Onsager's bound for 11 ions in a round harmonic trap

11 classical point ions move in three dimensions: 8 of kind A (charge q = 1, stiffness s = 1) and 3 of kind B (charge q = 2, stiffness s = 6). A pair at distance r has the energy qq′/r, and the trap gives each particle qsρ²/2, where ρ is its distance from the centre. Enclose the lowest energy E₀.

Bounds are rounded outwards (lower ones down, upper ones up). Percentage gaps come from the printed bounds.

Onsager's idea is to smear each charge over a ball of radius a. By Newton's theorem that can only lower the repulsions, and it adds the self-energy 3q²/(5a). The result is a charged fluid, whose energy is convex in its density, so it can't lie below the fluid's equilibrium.

The fluid. A layer that encloses the charge y balances at ρ³ = y/s, and adds (3/2)(sy²)^(1/3) per unit charge, whose integral is 0.9(sy⁵)^(1/3). Stiffer kinds lie inside, with empty gaps between them.
kind | y | ρ | energy
B | 0 to 6 | 0 to 1 | 32.40
A | 6 to 14 | 1.817 to 2.41 | 55.36
The total is 87.76.

Smearing also raises a particle's trap energy by (3/10)qsa². The two costs are least at a³ = q/s, when the ball has the fluid's density, and then total 0.9q²/a. The table uses the unrounded a.
kind | a | cost each | cost in all
A | 1 | 0.9 | 7.20
B | 0.6934 | 5.1921 | 15.58
Subtracting 22.78 gives E₀ ≥ 64.98.

The best of 300 numerical descents gives 64.98 ≤ E₀ ≤ 67.71. Its particles lie at these ρ:
kind | fluid | crystal | 2a | median distance to the nearest particle of any kind
A | 1.82–2.41 | 8 at 2.00–2.05 | 2.00 | 1.75
B | 0.00–1.00 | 3 at 0.58–0.59 | 1.39 | 1.01

Overlapping balls account for 5.5% of the gap (uncertified, from unrounded values): 2 AB pairs within 1.69, the closest at 1.64 (under 0.1%) and 3 BB pairs within 1.39, the closest at 1.01 (5.5%). The rest is the smeared crystal's energy above the fluid's. Relative to the correlation energy, 20.05, by which the crystal undercuts the 87.76 of the fluid, the gap is 14%. Other shapes, each at its best size, do no better:
smearing | lower bound | gap
hollow spheres | 63.84 | 19%
Gaussian clouds | 64.21 | 17%
balls of one radius, 0.769 | 64.34 | 17%

By the virial theorem the trap holds a third of E₀, so in any ground state its energy is between 21.66 and 22.57.